Classical Heisenberg spins on the chain, with J₁, J₂, J₃, J₄ and J₅

The infinite chain has a site at every integer x, and R is the distance between two sites. Each site has a classical unit vector S in three dimensions, and H = Σ J Sᵢ·Sⱼ, counting each pair once, with couplings labelled by symmetry class.

class | R² | example | pairs per site
1 | 1 | 0 to 1 | 1
2 | 4 | 0 to 2 | 1
3 | 9 | 0 to 3 | 1
4 | 16 | −3 to 1 | 1
5 | 25 | −4 to 1 | 1

Bound the ground-state energy per site, E₀, for (J₁, J₂, J₃, J₄, J₅) = (3, 1, 1, 1, 1), (−5, −3, 1, 1, −1), (6, 1, 1, 1, −1) and (−20, 3, −7, −6, 1).

Decimal bounds are rounded outwards (lower ones down, upper ones up). Gaps come from the printed bounds.

The Luttinger–Tisza method relaxes |S| = 1 on every site to ⟨|S|²⟩ = 1 on average. The energy is then a quadratic form in Fourier modes, so E₀ ≥ min λ(k), where λ is Λ = ½ Σ J e^(ik·r), summed over the separations r. Here k·r = ux.
Λ = J₁ cos u + J₂ cos 2u + J₃ cos 3u + J₄ cos 4u + J₅ cos 5u

Symmetric points of the zone give:
k₁ = 0°: J₁ + J₂ + J₃ + J₄ + J₅
k₂ = 180°: J₂ + J₄ − J₁ − J₃ − J₅

For (3, 1, 1, 1, 1), in terms of each class's mean C = ⟨Sᵢ·Sⱼ⟩, the energy per site is E = 3C₁ + C₂ + C₃ + C₄ + C₅ ≥ −7. A squared sum of the spins a, b, c, … of a cluster is never negative, and averaging it over the cluster's symmetry images constrains these means. Brackets give the classes of its pairs. Elaborate squares can do better than simple ones, but are listed only where they match the best bound from λ.
On the straight row a at −3, b at 0, c at 1, d at 2 [bc, cd in class 1; bd in 2; ab in 3; ac in 4; ad in 5], ⟨|a + b + c + d|²⟩ = 4 + 4C₁ + 2C₂ + 2C₃ + 2C₄ + 2C₅, so L₁ = 2 + 2C₁ + C₂ + C₃ + C₄ + C₅ ≥ 0. So E + 3 = L₁ + (1 + C₁) ≥ 0.
In floating point, λ = 7, −3 at the symmetric points. The least found is −3, at k₂.
Collinear spins at azimuth k·r on the site at r, with k = 180°, all at polar angle 90° (as whenever none is given), have C = (−1, 1, −1, 1, −1) and E = −3. So E₀ = −3. Relative to the size of the upper bound, the gaps were 133% (bonds) and 0 (squares). The lower bound used only ⟨|S|²⟩ = 1, so it holds for every mode. The uniform mode has eigenvalue 7, so at magnetization M, E ≥ −3 + 10M², and a field h ≥ 20, which adds −hM, saturates the spins.

For (−5, −3, 1, 1, −1), E = −5C₁ − 3C₂ + C₃ + C₄ − C₅ ≥ −11.
On the straight row a at −2, b at 0, c at 2 [ab, bc in 2; ac in 4], ⟨|2b − a − c|²⟩ = 6 − 8C₂ + 2C₄, so L₂ = 3 − 4C₂ + C₄ ≥ 0.
On the straight row −4, 0, 1 [bc in 1; ab in 4; ac in 5], ⟨|a + 2b − 3c|²⟩ = 14 − 12C₁ + 4C₄ − 6C₅, so L₃ = 7 − 6C₁ + 2C₄ − 3C₅ ≥ 0.
On the straight row 0, 1, 3 [ab in 1; bc in 2; ac in 3], ⟨|3b − 2a − c|²⟩ = 14 − 12C₁ − 6C₂ + 4C₃, so L₄ = 7 − 6C₁ − 3C₂ + 2C₃ ≥ 0. So E + 7 = (3/8)L₂ + (5/16)L₃ + (1/2)L₄ + (1/8)(1 − C₁) + (1/16)(1 − C₅) ≥ 0.
Here λ = −7, 3 at the symmetric points. The least found is −7, at k₁.
Collinear spins with k = 0° have C = (1, 1, 1, 1, 1) and E = −7. So E₀ = −7. The gaps were 57% (bonds) and 0 (squares).

For (6, 1, 1, 1, −1), E = 6C₁ + C₂ + C₃ + C₄ − C₅ ≥ −10.
On the straight row 0, 1, 2 [ab, bc in 1; ac in 2], ⟨|a + 2b + c|²⟩ = 6 + 8C₁ + 2C₂, so L₅ = 3 + 4C₁ + C₂ ≥ 0.
On the straight row a at −1, b at 0, c at 1, d at 2, e at 3 [ab, bc, cd, de in 1; ac, bd, ce in 2; ad, be in 3; ae in 4], L₆ = ⟨|a + b + c + d + e|²⟩ = 5 + 8C₁ + 6C₂ + 4C₃ + 2C₄ ≥ 0.
On the straight row a at −2, b at 0, c at 2, d at 3 [cd in 1; ab, bc in 2; bd in 3; ac in 4; ad in 5], L₇ = ⟨|a − b + 2c + d|²⟩ = 7 + 4C₁ − 6C₂ − 2C₃ + 4C₄ + 2C₅ ≥ 0.
On the straight row a at −2, b at 0, c at 1, d at 2, e at 3 [bc, cd, de in 1; ab, bd, ce in 2; ac, be in 3; ad in 4; ae in 5], ⟨|a + b + 2c + d − e|²⟩ = 8 + 6C₁ + 2C₃ + 2C₄ − 2C₅, so L₈ = 4 + 3C₁ + C₃ + C₄ − C₅ ≥ 0. So E + 154/25 = (19/25)L₅ + (3/50)L₆ + (1/50)L₇ + (4/5)L₈ + (6/25)(1 − C₅) ≥ 0.
Here λ = 8, −4 at the symmetric points. Along k = q, with t = cos q, λ = −16t⁵ + 8t⁴ + 24t³ − 6t² − 2t, which is least at t = −0.8407. The least found is −6.1042, at k = 147.2°. A grid of N steps along each reciprocal period misses at most B(2π/N)²/8, where B sums bounds on Λ's second derivatives in those phases. With B = 60, the grids N = 8, 64, 8192 (refined only where needed, in interval arithmetic) have the least λ = −5.2426, −6.0989, −6.10416, and so prove E₀ ≥ −9.9, −6.172, −6.1042.
Coplanar spins with k = 147.2° have C = (−0.84057, 0.41310, 0.14608, −0.65869, 0.96126) and E ≤ −6.1041. So −6.1042 ≤ E₀ ≤ −6.1041. The gaps were 64% (bonds), 0.92% (squares) and 0.0016% (Luttinger–Tisza, all from the grid and rounding).

For (−20, 3, −7, −6, 1), E = −20C₁ + 3C₂ − 7C₃ − 6C₄ + C₅ ≥ −37.
On the straight row −3, 0, 2 [bc in 2; ab in 3; ac in 5], ⟨|2b − a − c|²⟩ = 6 − 4C₂ − 4C₃ + 2C₅, so L₉ = 3 − 2C₂ − 2C₃ + C₅ ≥ 0.
On the sites of L₅, ⟨|2b − a − c|²⟩ = 6 − 8C₁ + 2C₂, so L₁₀ = 3 − 4C₁ + C₂ ≥ 0. So E + 29 = L₉ + 5L₁₀ + 5(1 − C₃) + 6(1 − C₄) ≥ 0.
Here λ = −29, 23 at the symmetric points. The least found is −29, at k₁.
Collinear spins with k = 0° have C = (1, 1, 1, 1, 1) and E = −29. So E₀ = −29. The gaps were 28% (bonds) and 0 (squares).